Bounding an observable with 2-RDM conditions: two C–H σ bonds and one C–O σ bond of 1,2-dioxetane with its C2–H7 and C2–H8 bonds stretched to 1.65 Å

1,2-dioxetane (C₂H₄O₂, SMILES C1COO1, with its heavy atoms numbered from the left), with its C2–H7 and C2–H8 bonds stretched from 1.09 to 1.65 Å. Bond lengths in Å: C2–O3 1.44. We keep 6 electrons in 6 atom-centred combinations of RHF/6-31G orbitals, and freeze the other 26. They are 1 = sp(C2→O3), 2 = sp(O3→C2), 3 = sp(C2→H8), 4 = s(H8), 5 = sp(C2→H7), 6 = s(H7).

H = Σ h_pq E_pq + ½ Σ (pq|rs)(E_pq E_rs − δ_qr E_ps), where E_pq = a_p†a_q + b_p†b_q, and a and b annihilate up and down electrons. Our bounds are for this finite model, defined by these rounded integrals, with h_pq = h_qp, (pq|rs) = (qp|rs) = (rs|pq) and all others zero. Repulsion integrals under 5 were replaced by their mean field. All energies are in millihartree.
h11 = −2696, h22 = −2686, h33 = −2601, h44 = −1827, h55 = −2601, h66 = −1827, h12 = −491, h13 = −93, h14 = −15, h15 = −93, h16 = −15, h23 = −30, h24 = −3, h25 = −30, h26 = −3, h34 = −141, h35 = −93, h36 = −32, h45 = −32, h46 = −12, h56 = −141
(11|11) = 748, (11|22) = 511, (11|33) = 600, (11|44) = 289, (11|55) = 600, (11|66) = 289, (22|22) = 1031, (22|33) = 369, (22|44) = 224, (22|55) = 369, (22|66) = 224, (33|33) = 720, (33|44) = 373, (33|55) = 570, (33|66) = 279, (44|44) = 693, (44|55) = 279, (44|66) = 188, (55|55) = 720, (55|66) = 373, (66|66) = 693
(12|12) = 16, (13|13) = 58, (15|15) = 58, (34|34) = 9, (35|35) = 53, (56|56) = 9
(11|12) = 29, (11|13) = 24, (11|14) = 8, (11|15) = 24, (11|16) = 8, (11|34) = −21, (11|35) = −12, (11|36) = 8, (11|45) = 8, (11|56) = −21, (22|12) = 15, (22|13) = 26, (22|14) = 6, (22|15) = 26, (22|16) = 6, (22|23) = −29, (22|24) = −6, (22|25) = −29, (22|26) = −6, (22|34) = −12, (22|35) = −26, (22|36) = 9, (22|45) = 9, (22|56) = −12, (33|13) = 21, (33|15) = −21, (33|16) = 7, (33|23) = 12, (33|25) = 8, (33|34) = −9, (33|35) = 24, (33|36) = 10, (33|56) = −20, (44|13) = 10, (44|14) = −6, (44|15) = −13, (44|23) = 5, (44|35) = 13, (44|36) = 7, (44|45) = −13, (55|13) = −21, (55|14) = 7, (55|15) = 21, (55|23) = 8, (55|25) = 12, (55|34) = −20, (55|35) = 24, (55|45) = 10, (55|56) = −9, (66|13) = −13, (66|15) = 10, (66|16) = −6, (66|25) = 5, (66|35) = 13, (66|36) = −13, (66|45) = 7
(12|13) = 6, (12|15) = 6, (12|35) = −6, (13|25) = −5, (13|35) = −5, (15|23) = −5, (15|35) = −5

We want two-sided bounds on A = q3q6, a charge correlation of sp(C2→H8) and s(H7), in the lowest singlet. Which conditions matter for it? The variational 2-RDM (two-electron reduced density matrix) lower bound, or bootstrap, is a semidefinite program. Its unknowns are the one- and two-body moments (expectation values), and it minimizes ⟨H⟩ under conditions that the true state meets. The moments that it finds, the minimizer, need not be those of any state. They can be taken real, and averaged over spin rotations. We start with the sum rules ⟨N⟩ = 6, ⟨E_pq N⟩ = 6⟨E_pq⟩ and ⟨S²⟩ = 0, and with ⟨O†O⟩ ≥ 0 for every O that removes two electrons (the P condition), adds two (Q) or moves one (G). To bound A, we minimize ⟨A⟩ or ⟨−A⟩ instead, with the ceiling ⟨H⟩ ≤ −10122.31, which is just above the energy of the trial state. At each step we try further conditions, going on to larger ones, up to a limit, if none gains much. We shortlist them by their results, and from that list keep the cheapest that narrows the range at least half as much as the best. Tables also give the gain in the energy bound.

For orbital 1, say, α1 = a1†a1, β1 = b1†b1, α1′ = 1 − α1, n1 = E11, m1 = 2 − n1, q1 = n1 − 1, S1 is its spin, and s1 projects on single occupation. A configuration lists the number of electrons in each orbital. We compare with a trial state, here the lowest singlet eigenvector, at −10122.313. Its main configurations, with their weights rounded down, are 111111 25.2%, 021111 16.5%, 111120 6.3%, 112011 6.3%, 110211 4.9%, 111102 4.9%. Numbers are computed in floating point unless they are called proved. Proved bounds are rounded outwards. Unproved energies and gains can be off by 1 in their last digit, as we round them so that they add up. Working uses the printed numbers, an expectation value given without working uses the unrounded moments, and a 0 may be a small number rounded.

The trial state has ⟨A⟩ = 0.0219. Adding λA to H, made Hermitian, would change its energy by λ⟨A⟩ − ½χλ² to second order, with χ = 0.19 per hartree. So actual states with a small extra energy g can shift ⟨A⟩ by about √(2χg). P, Q and G bound the energy by −10128.719, which is g = 6.409 below the ceiling, and that suggests a range of ±0.0493. Diagonalizing H + λA for all λ shows that actual singlet states within that g shift it by −0.0484 and +0.0521 at most.

Step 1. The range is −0.0293 to 0.0839, a width of 0.1132. We always look at the end that is further from the trial state's value. Here that is the upper end, the minimizer of ⟨−A⟩. We show a few of the moments, rounded, in units of 10⁻⁴. We mostly pick ones that differ a lot from the trial state's, or that A or a test below depends on.
moment | meaning | trial state | minimizer
q3q6 | excess electrons in sp(C2→H8) times excess electrons in s(H7) | 219 | 839
q4q5 | excess electrons in s(H8) times excess electrons in sp(C2→H7) | 219 | 806
q4q6 | excess electrons in s(H8) times excess electrons in s(H7) | −264 | −836
q5q6 | excess electrons in sp(C2→H7) times excess electrons in s(H7) | −3070 | −3287
E31 | an electron from sp(C2→O3) to sp(C2→H8) | 430 | 452
E65 | an electron from sp(C2→H7) to s(H7) | 9090 | 9035
E34E65 | electrons from s(H8) to sp(C2→H8) and from sp(C2→H7) to s(H7) | 8981 | 10410
Against the trial state, the minimizer changes the terms of H that move no electrons by −1.94. Among the others, it saves most on moving an electron from sp(C2→O3) to sp(C2→H8) (−0.88), then a pair from sp(C2→H8) to sp(C2→H7) (−0.87), then an electron from sp(C2→O3) to sp(C2→H7) (−0.77).

In the first two steps we search separately for broken equations ⟨[H, E_pq]⟩ = 0, and may reserve a numbered test for one of them, even if other kinds of test promise more. To find the other numbered tests, we scan thousands of simple inequalities at the minimizer, and pick a few that it breaks, favouring short ones with a large estimated gain.

(1) An eigenstate's energy doesn't change to first order when s(H7) is rotated into sp(C2→H7), so ⟨[H, E56]⟩ = 0. We write out the commutator's largest terms, with the moments as plain numbers, and add the others last.
⟨[H, E56]⟩ = ⟨393 E65 − 329 E65m5 − 302 E65n6 + 311 E65q1 + 145 E65q2 + 53 E35E63 − 20 E34E65 + …⟩ = 393(0.9035) − 329(0.4219) − 302(0.423) + 311(−0.2397) + 145(0.2394) + 53(−0.4766) − 20(1.041) + (−13.84) ≈ −11.23, which is impossible.

Erdahl's T1 condition is ⟨O†O + OO†⟩ ≥ 0 for any sum O of products of three annihilators. The three-body terms cancel.
(2) This tests the amplitude for moving two electrons from sp(C2→H8) and s(H8) to sp(C2→H7) and s(H7) with the T1 operators u = a5a6b6, v = a3a4b6 and w = a2a6b6, writing (u,v) for ⟨u†v + vu†⟩.
(u,u) = ⟨α5α6β6 + α5′α6′β6′⟩ = ⟨½ − ½ s6 + ½ q5q6⟩ = 5000 − ½(6694) + ½(−3287) = 9.5
(v,v) = ⟨α3α4β6 + α3′α4′β6′⟩ = ⟨¼ + ¼ q3q4 + ¼ q3q6 + ¼ q4q6 + ⅓ S3·S4 − ⅓ S3·S6 − ⅓ S4·S6⟩ = 2500 + ¼(−3286) + ¼(839) + ¼(−836) + ⅓(−4874) − ⅓(−235) − ⅓(115) ≈ 95
(w,w) = ⟨α2α6β6 + α2′α6′β6′⟩ = ⟨½ − ½ s6 + ½ q2q6⟩ = 5000 − ½(6694) + ½(−285) = 1510.5
(u,v) = ⟨a5†a6†a4a3⟩ = ⟨⅙ E53E64 − ⅙ E63E54⟩ = ⅙(73) − ⅙(312) ≈ −40
(u,w) = ⟨−a5†a2 + a5†a2α6 + a5†a2β6⟩ = ⟨½ E52q6⟩ = ½(146) = 73
(v,w) = ⟨a2†a6†a4a3⟩ = ⟨⅙ E23E64 − ⅙ E63E24⟩ = ⅙(154) − ⅙(181) = −4.5
For O = 20u + 8v − w, (O,O) = 400(9.5) + 64(95) + 1510.5 + 320(−40) − 40(73) − 16(−4.5) = −4257.5, which is impossible. The trial state gives 4122.

T2 is like T1, but for products of a creator followed by two annihilators. T2′ extends T2 by letting each of its two squares add its own single annihilators, on any of the same orbitals, to O. Braces limit O to some orbitals. Three sets in braces give the orbitals for each of O's three factors. Doublet or quartet limits O to that spin. The Brillouin conditions are ⟨[H, E_pq]⟩ = 0, which holds in any eigenstate.
A condition's cost is its number of Lagrange multipliers: one for an equation or inequality, and r(r + 1)/2 for each spin block with r rows, which makes 2034 for P, Q and G.
To search for good orbitals for a type of condition, we estimate the gains of many choices for the end that we look at, solve with up to three of the most promising, and list the best for that end. Other candidates may just take the orbitals of a numbered test. In all we solve with 18 conditions, and list 9.
condition | cost | energy gain | least ⟨A⟩ | greatest ⟨A⟩ | width
(1) alone | 1 | 0.000 | −0.0286 | 0.0835 | 0.1121
(2) with any coefficients | 6 | 0.000 | −0.0293 | 0.0832 | 0.1125
Brillouin conditions | 15 | 0.000 | −0.0275 | 0.0825 | 0.1100
T1 on {4,5,6} | 37 | 0.169 | −0.0282 | 0.0821 | 0.1103
T2 on {3,6}†{5}{3,6} | 46 | 0.054 | −0.0290 | 0.0830 | 0.1120
T1 on {3,4,5,6} | 220 | 1.087 | −0.0235 | 0.0755 | 0.0990
quartet T2 on {2,3,4,5}†{3,5,6}{4,5,6} | 300 | 0.932 | −0.0241 | 0.0770 | 0.1011
T1 on {3,5}{3,4,5}{2,3,4,6} | 328 | 1.335 | −0.0229 | 0.0736 | 0.0965
T2′ on {3,4,5}†{3,5}{4,5} | 423 | 0.232 | −0.0278 | 0.0821 | 0.1099
The Brillouin conditions close 0% of the energy gap, and 3% of the range. We keep T1 on {3,4,5,6}.

Step 2. We look at the upper end, the minimizer of ⟨−A⟩.
moment | meaning | trial state | minimizer
q3q6 | excess electrons in sp(C2→H8) times excess electrons in s(H7) | 219 | 755
q4q5 | excess electrons in s(H8) times excess electrons in sp(C2→H7) | 219 | 735
q5q6 | excess electrons in sp(C2→H7) times excess electrons in s(H7) | −3070 | −3262
E31 | an electron from sp(C2→O3) to sp(C2→H8) | 430 | 508
E62E65 | electrons from sp(O3→C2) to s(H7) and from sp(C2→H7) to s(H7) | −152 | −199

(3) This tests the amplitude for moving two electrons from s(H8) and sp(C2→H7) to s(H7) with the T1 operators u = a5a6b6, v = a4a5b5 and w = a2a5b5.
(u,u) = ⟨α5α6β6 + α5′α6′β6′⟩ = ⟨½ − ½ s6 + ½ q5q6⟩ = 5000 − ½(6701) + ½(−3262) = 18.5
(v,v) = ⟨α4α5β5 + α4′α5′β5′⟩ = ⟨½ − ½ s5 + ½ q4q5⟩ = 5000 − ½(6579) + ½(735) = 2078
(w,w) = ⟨α2α5β5 + α2′α5′β5′⟩ = ⟨½ − ½ s5 + ½ q2q5⟩ = 5000 − ½(6579) + ½(283) = 1852
(u,v) = ⟨−a6†b6†b5a4⟩ = ⟨−½ E64E65⟩ = −½(−355) = 177.5
(u,w) = ⟨−a6†b6†b5a2⟩ = ⟨−½ E62E65⟩ = −½(−199) = 99.5
(v,w) = ⟨−a4†a2 + a4†a2α5 + a4†a2β5⟩ = ⟨½ E42q5⟩ = ½(−113) = −56.5
For O = 20u − 2v − w, (O,O) = 400(18.5) + 4(2078) + 1852 − 80(177.5) − 40(99.5) + 4(−56.5) = −842, which is impossible. The trial state gives 2904.

We can ask that a few orbitals have a positive reduced density matrix, with only the electron numbers and spins that the other orbitals can complete. Its higher moments are new unknowns, shared with any other condition on those orbitals. A triangle inequality says that the probabilities of an occupation pattern on three spin orbitals and of its opposite have a nonnegative sum.
We solve with 21 conditions, and list 10.
condition | cost | energy gain | least ⟨A⟩ | greatest ⟨A⟩ | width
(3) with any coefficients | 6 | 0.000 | −0.0235 | 0.0754 | 0.0989
Brillouin conditions | 15 | 0.049 | −0.0219 | 0.0738 | 0.0957
quartet T2 on {1,2,3} | 45 | 0.209 | −0.0222 | 0.0744 | 0.0966
density matrix of {1,2,5} | 105 | 0.446 | −0.0212 | 0.0731 | 0.0943
T1 on {1,2,3,5} | 220 | 1.086 | −0.0173 | 0.0701 | 0.0874
T1 on {2,4,5,6} | 220 | 0.141 | −0.0233 | 0.0743 | 0.0976
T1 on {2,4}{1,2,4}{2,3,5} | 259 | 0.981 | −0.0176 | 0.0705 | 0.0881
all triangle inequalities | 440 | 0.000 | −0.0235 | 0.0755 | 0.0990
T1 on {2,3}{1,2,4,5}{1,3,4,5} | 573 | 1.945 | −0.0125 | 0.0648 | 0.0773
T2 on {1,3,4,5}†{1,2}{1,2,3} | 606 | 0.578 | −0.0202 | 0.0729 | 0.0931
We keep T1 on {1,2,3,5}.

Step 3. We look at the upper end, the minimizer of ⟨−A⟩. The unit is now 10⁻⁵.
moment | meaning | trial state | minimizer
q3q6 | excess electrons in sp(C2→H8) times excess electrons in s(H7) | 2187 | 7007
q4q5 | excess electrons in s(H8) times excess electrons in sp(C2→H7) | 2187 | 6809
S1·S2 | spin correlation of sp(C2→O3) and sp(O3→C2) | −40395 | −40695
S1·S5 | spin correlation of sp(C2→O3) and sp(C2→H7) | 1222 | 2073
E31 | an electron from sp(C2→O3) to sp(C2→H8) | 4301 | 4882

(4) This tests the spins and occupations of sp(C2→O3), sp(O3→C2) and sp(C2→H7) with the T2 operators u = b1†a1a2, v = b3†a2a3 and w = b5†a2a5.
(u,u) = ⟨α1β1′α2 + α1′β1α2′⟩ = ⟨½ s1 + ⅔ S1·S2⟩ = ½(54404) + ⅔(−40695) = 72
(v,v) = ⟨α2α3β3′ + α2′α3′β3⟩ = ⟨½ s3 + ⅔ S2·S3⟩ = ½(65981) + ⅔(−2057) ≈ 31619
(w,w) = ⟨α2α5β5′ + α2′α5′β5⟩ = ⟨½ s5 + ⅔ S2·S5⟩ = ½(66065) + ⅔(−2211) = 31558.5
(u,v) = ⟨a1†b3†b1a3⟩ = ⟨−⅔ S1·S3⟩ = −⅔(1932) = −1288
(u,w) = ⟨a1†b5†b1a5⟩ = ⟨−⅔ S1·S5⟩ = −⅔(2073) = −1382
(v,w) = ⟨−a3†b5†b3a5⟩ = ⟨⅔ S3·S5⟩ = ⅔(1571) ≈ 1047
For O = 20u + v + w, (O,O) = 400(72) + 31619 + 31558.5 + 40(−1288) + 40(−1382) + 2(1047) = −12728.5, which is impossible. The trial state gives 59572.

The stability condition is ⟨[O†, [H, O]]⟩ ≥ 0 for every combination O of the E_pq, which keeps N and S and so can't lower the energy.
We solve with 23 conditions, and list 10. From a long list like this one we also drop some at random, but never the best of all for that end.
condition | cost | energy gain | least ⟨A⟩ | greatest ⟨A⟩ | width
(4) alone | 1 | 0.013 | −0.0172 | 0.0699 | 0.0871
Brillouin conditions | 15 | 0.021 | −0.0159 | 0.0689 | 0.0848
density matrix of {1,2,5} | 105 | 0.191 | −0.0163 | 0.0689 | 0.0852
T1 on {1,3}{2,4}{1,2,4} | 115 | 0.187 | −0.0164 | 0.0692 | 0.0856
T2 on {1,3,5}†{2}{1,3,5} | 216 | 0.056 | −0.0169 | 0.0697 | 0.0866
quartet T2 on {1,2,3,5} | 300 | 0.685 | −0.0133 | 0.0665 | 0.0798
stability condition | 666 | 0.000 | −0.0173 | 0.0701 | 0.0874
T2 on {3,4,5}†{5,6}{2,3,5,6} | 786 | 0.273 | −0.0161 | 0.0677 | 0.0838
density matrix of {1,2,3,5} | 860 | 2.366 | −0.0023 | 0.0545 | 0.0568
T1 on {1,3,4,5,6} | 875 | 0.953 | −0.0123 | 0.0626 | 0.0749
We keep the density matrix of {1,2,3,5}.

Step 4. We look at the upper end, the minimizer of ⟨−A⟩. The unit is now 10⁻⁴.
moment | meaning | trial state | minimizer
q3q6 | excess electrons in sp(C2→H8) times excess electrons in s(H7) | 219 | 545
q4q5 | excess electrons in s(H8) times excess electrons in sp(C2→H7) | 219 | 532
q4q6 | excess electrons in s(H8) times excess electrons in s(H7) | −264 | −572
E31 | an electron from sp(C2→O3) to sp(C2→H8) | 430 | 488
E51 | an electron from sp(C2→O3) to sp(C2→H7) | 430 | 479

We solve with 24 conditions, and list 10.
condition | cost | energy gain | least ⟨A⟩ | greatest ⟨A⟩ | width
Brillouin conditions | 15 | 0.017 | −0.0014 | 0.0536 | 0.0550
quartet T2 on {1,3,4,5} | 300 | 0.091 | −0.0016 | 0.0538 | 0.0554
density matrices of {1,2,4}, {3,4,5} and {3,5,6} | 315 | 0.215 | −0.0007 | 0.0522 | 0.0529
T2 on {3,4,5} | 423 | 0.000 | −0.0023 | 0.0545 | 0.0568
T1 on {2,4,6}{3,4,6}{3,5,6} | 520 | 0.352 | 0.0002 | 0.0510 | 0.0508
T1 on {3,4,6}{1,3,4,5}{1,4,5,6} | 796 | 0.541 | 0.0018 | 0.0488 | 0.0470
T1 on {1,3,4,5,6} | 875 | 0.552 | 0.0019 | 0.0487 | 0.0468
T2′ on {4,5,6}†{3,4}{2,3,4,6} | 1201 | 0.165 | −0.0016 | 0.0526 | 0.0542
density matrices of {1,3,4,5} and {3,4,5,6} | 1720 | 1.193 | 0.0071 | 0.0400 | 0.0329
all of T1 | 2695 | 0.969 | 0.0058 | 0.0439 | 0.0381
We keep the density matrices of {1,3,4,5} and {3,4,5,6}.

For comparison, we add whole conditions to P, Q and G in place of ours.
condition | cost | energy gap | width | width with the Brillouin conditions too
all of T1 | 2695 | 1.273 | 0.0452 | 0.0441
all of T2′ | 30201 | 0.140 | 0.0151 | 0.0147

For the conditions that we kept, the Lagrange multipliers write A and −A as constants plus terms with nonnegative expectation values (sum-of-squares certificates, too long to print). Rounding them and the trial state, checking in exact arithmetic and rounding the result outwards proves 0.0071 ≤ ⟨A⟩ ≤ 0.0401.